Stability against breakup of π⁺ e⁺ e⁻ e⁻

Four point charges move in continuous three-dimensional space, with H = Σ pᵢ²/2mᵢ + Σᵢ<ⱼ qᵢqⱼ/rᵢⱼ and ħ = 1. Particles 1 to 4 are π⁺, e⁺, e⁻, e⁻, with charges +1, +1, −1, −1 and masses 273.13, 1, 1, 1 in electron masses, so that energies are in hartree. Only Coulomb forces act, and nothing decays. E is the bottom of the spectrum, at zero total momentum, with identical particles symmetric in space. Labels such as 13 name groups of particles. Is there a bound state, and by how much?

All bounds are rounded outwards (lower ones down, upper ones up), with T and the required −V rounded up. Percentages come from the printed numbers and, except the first trial function's, are rounded down.

By the HVZ theorem the continuum starts at the lowest breakup into two fragments. A trial energy proves binding only against lower bounds on those. A fragment with no attraction counts as 0, and a pair with attraction −g/r and ν = 1/mᵢ + 1/mⱼ has −g²/(2ν). Triples are bounded below by a verified local energy (Barta) or by their pairs. Upper bounds come from Gaussians or from their own breakups. Rounded outwards:
13 (π⁺ e⁻), 14: g = 1, ν = 1/273.13 + 1, energy [−0.49818, −0.49817]
23 (e⁺ e⁻), 24: g = 1, ν = 2, energy −0.25
123 (π⁺ e⁺ e⁻), 124: [−0.49904, −0.49817], not shown to be below its pair 13
134 (π⁺ e⁻ e⁻): [−0.52821, −0.52570], at least 5.5% below its pair 13
234 (e⁺ e⁻ e⁻): [−0.26380, −0.26200], at least 4.8% below its pair 23

The breakups, up to symmetry, are:
fragments | their charges | energy
13 + 24 | 0, 0 | [−0.74818, −0.74817]
134 + 2 | −1, +1 | [−0.52821, −0.52570]
123 + 4 | +1, −1 | [−0.49904, −0.49817]
234 + 1 | −1, +1 | [−0.26380, −0.26200]
12 + 34 | +2, −2 | 0
The lowest is 13 + 24.

A first trial function is exp(−Σ aᵢⱼrᵢⱼ²), with a₁₃ = a₁₄ = 0.12, a₂₃ = a₂₄ = 0.029 and the rest zero. Its kinetic energy is (3/2)Σaν ≈ (3/2)(2 × 0.12 × 1.004 + 2 × 0.029 × 2) ≈ 0.535. Each ⟨1/r⟩ is √(8/(πΩ)), where Ω is the pair's resistance in a network of conductances aᵢⱼ: Ω₁₂ = 21.41, Ω₁₃ = Ω₁₄ = 7.522, Ω₂₃ = Ω₂₄ = 20.60, Ω₃₄ = 13.42. The potential energy is 0.3449 − 2 × 0.5818 − 2 × 0.3516 + 0.4356 ≈ −1.086. The total, about −0.551, is 26% short of −0.74818.

Sums of such Gaussians, symmetrized and with every aᵢⱼ locally optimized as a random search adds terms, under a growing cap on their widths, give in ball arithmetic the upper bounds U. Margins are relative, and rounded down.
Gaussians | U | margin below −0.74818 | seconds
1 | −0.651 | −13.0% | 0.02
3 | −0.741 | −0.960% | 0.07
8 | −0.773 | 3.31% | 0.3
20 | −0.78469 | 4.87% | 1.1
60 | −0.78683 | 5.16% | 3.4
200 | −0.78700 | 5.18% | 16

U first passes −0.74818 with eight Gaussians. The system is bound, by at least 0.0388. A separate splitting of H into triples gives E ≥ −0.9035, so the binding energy is at most 0.156.

In the last trial state (⟨1/r⟩ is rounded so as to raise the energy, and ⟨r⟩ is uncertified):
pairs | qᵢqⱼ | ⟨1/r⟩ | ⟨r⟩ | ⟨r⟩ of the pair alone
12 | +1 | 0.34640 | 3.67 | –
13, 14 | −1 | 0.72669 | 2.32 | 1.51
23, 24 | −1 | 0.41804 | 3.49 | 3.00
34 | +1 | 0.36907 | 3.59 | –
Its potential energy is thus V ≤ −1.5739, and its kinetic energy is found to be T ≤ 0.59349/m₁ + 0.13673/m₂ + 0.32406/m₃ + 0.32406/m₄. For other masses the same state, best dilated, gives E ≤ −V²/(4T). That proves binding if it's below each breakup whose fragments don't have opposite charges, since a 1/r tail binds any that do. For example:
change | T | E ≤ | those breakups ≥ | verdict
m₂ × 0.5 | 0.92376 | −0.6704 | −0.6649 (13 + 24) | bound
m₂ × 0.9 | 0.80222 | −0.7719 | −0.7351 (13 + 24) | bound
m₂ × 1.1 | 0.77460 | −0.7994 | −0.7601 (13 + 24) | bound
m₂ × 2 | 0.71866 | −0.8617 | −0.8316 (13 + 24) | bound
m₃ × 0.5 | 1.1111 | −0.5573 | −0.6649 (14 + 23) | undecided
m₃ × 0.9 | 0.82303 | −0.7524 | −0.7351 (14 + 23) | bound
m₃ × 1.1 | 0.75757 | −0.8174 | −0.7978 (13 + 24) | bound
m₃ × 2 | 0.62500 | −0.9908 | −1.2428 (13 + 24) | undecided
m₃ and m₄ × 0.5 | 1.4352 | −0.4315 | −0.4163 (13 + 24) | bound
m₃ and m₄ × 0.9 | 0.85904 | −0.7209 | −0.6854 (13 + 24) | bound
m₃ and m₄ × 1.1 | 0.72811 | −0.8505 | −0.8097 (13 + 24) | bound
m₃ and m₄ × 2 | 0.46297 | −1.3376 | −1.3261 (13 + 24) | bound
At the original masses it's enough that −V ≥ 1.5348 > √(4 × 0.78703 × 0.74818). The repulsions add up to at most 0.7155 and can only raise thresholds, so they could all be 5.4% stronger.

Suppose that only one level of the trial state's symmetry lay below ρ = −0.74818, which isn't proved. With the state's variance of 0.0121 and ρ − U ≥ 0.0388, Temple's inequality would give E ≥ −0.7870085 − 0.0121/0.0388 ≥ −1.099, no better than −0.9035. A further calculation, which weights the residual by the inverse kinetic energy (Lehmann and Goerisch), would give −0.787354. Without the hypothesis, this shows only that some level lies between that value and ρ.